Rydberg blockade on a 19-site patch of the maple-leaf lattice, at detuning Δ = 2

19 atoms sit on a triangular grid of spacing 1 (dots are empty):
 .   .   1   .
   .   2   3   .
 .   .   4   5
   6   7   8   9
10  11  12   .
   .  13  14   .
 .  15  16  17
  18  19   .   .
A radius of 1.3 blockades 35 pairs. No such pair may be doubly excited. In units of half the Rabi frequency, H = −Σ σˣᵢ − Δk on the allowed configurations, where k counts excited atoms and Δ = 2. Bound the lowest energy E₀.

Bounds, including those on Hψ/ψ, ⟨k⟩ and the cliques' levels, are rounded outwards (lower ones down, upper ones up). Widths come from the printed bounds.

Keeping the blockade only inside the cliques {1,2,3}, {4,7,8}, {5,9}, {6,10,11}, {12,13}, {14,16,17}, {15,18,19} enlarges the space, which can only lower the energy. Each clique is then a superatom whose drive grows as √size, with lowest level −(2 + √(4 + 4×3))/2 = −3 and −(2 + √(4 + 4×2))/2 > −2.733, so E₀ ≥ −5×3 − 2×2.733 = −20.466.

Off-diagonal elements are ≤ 0, so E₀ ≥ min Hψ/ψ for any ψ > 0 (Barta). The N(k) configurations with k excitations leave at most F(k) atoms free to be excited. Take ψ = 1.09ᵏ. Then Hψ/ψ (last column) is lowest for an excited set that leaves the most free:
k | N | such a set | its free atoms | F | −k/1.09 − 2k − 1.09F ≥
0 | 1 | {} | {1…19} | 19 | −20.71
1 | 19 | {1} | {4…19} | 16 | −20.36
2 | 136 | {1,9} | {4,6,7,10…19} | 13 | −20.01
3 | 465 | {1,4,9} | {6,10…19} | 11 | −20.75
4 | 796 | {1,4,6,9} | {12…19} | 8 | −20.39
5 | 648 | {1,4,6,9,12} | {15…19} | 5 | −20.04
6 | 209 | {1,4,6,9,12,17} | {15,18,19} | 3 | −20.78
7 | 22 | {1,4,6,9,12,15,17} | {} | 0 | −20.43
So this ψ gives E₀ ≥ −20.78. From above, ψ = 1.6ᵏ weights the rows by N×2.56ᵏ ≈ 1, 48.6, 891, 7801, 34,188, 71,248, 58,828, 15,853. The unrounded weights give ⟨k⟩ ≥ 5.200, so E₀ ≤ −(2 + 2/1.6)⟨k⟩ ≤ −16.90.

Now let ψ be any function of k. Barta gives E₀ ≥ −20.43 if every ratio r(k) = ψ(k+1)/ψ(k) has F(k)r(k) ≤ 20.43 − 2k − k/r(k−1). Rounding each down:
  r(0) = 20.43/19 → 1.075
  r(1) = (20.43 − 2 − 1/1.075)/16 → 1.093
  r(2) = (20.43 − 4 − 2/1.093)/13 → 1.123
  r(3) = (20.43 − 6 − 3/1.123)/11 → 1.068
  r(4) = (20.43 − 8 − 4/1.068)/8 → 1.085
  r(5) = (20.43 − 10 − 5/1.085)/5 → 1.164
  r(6) = (20.43 − 12 − 6/1.164)/3 → 1.091
and finally 20.43 − 14 − 7/1.091 ≈ 0.014 ≥ 0. This is a tridiagonal eigenproblem with squared off-diagonals (k+1)F(k) = 19, 32, 39, 44, 40, 30, 21. Rayleigh's upper bound replaces F(k) by its mean (k+1)N(k+1)/N(k), giving 19, 2²×136/19 ≈ 28.6, 3²×465/136 ≈ 30.8, 4²×796/465 ≈ 27.4, 5²×648/796 ≈ 20.4, 6²×209/648 ≈ 11.6, 7²×22/209 ≈ 5.16.

Barta's and Rayleigh's bounds, each optimized separately, with parameters counted after symmetry and widths relative to the 4.2319 that driving provably gains below −14:
  ψ(k), from the two tridiagonal eigenvalues (7 parameters): [−20.4252, −17.0382], 80%
  a factor per excited atom (19 parameters, 0.1 s): [−19.8486, −18.1165], 41%
  × a function of k (25 parameters, 0.1 s): [−19.4517, −18.1193], 31%
  × a factor per free atom (39 parameters, 0.7 s): [−18.6331, −18.2022], 10%
  × pair factors at distance 2 in the blockade graph (73 parameters, 3 s): [−18.4890, −18.2100], 6.6%
  eigenvector (all 2296 configurations): [−18.2320, −18.2319]

Eigenvectors also give E₀ ≥ −16.8687 at Δ = 1.75 and −19.6498 at 2.25. By concavity in Δ, the ground state's ⟨k⟩ lies between 4(18.2319 − 16.8687) = 5.4528 and 4(19.6498 − 18.2319) = 5.6716.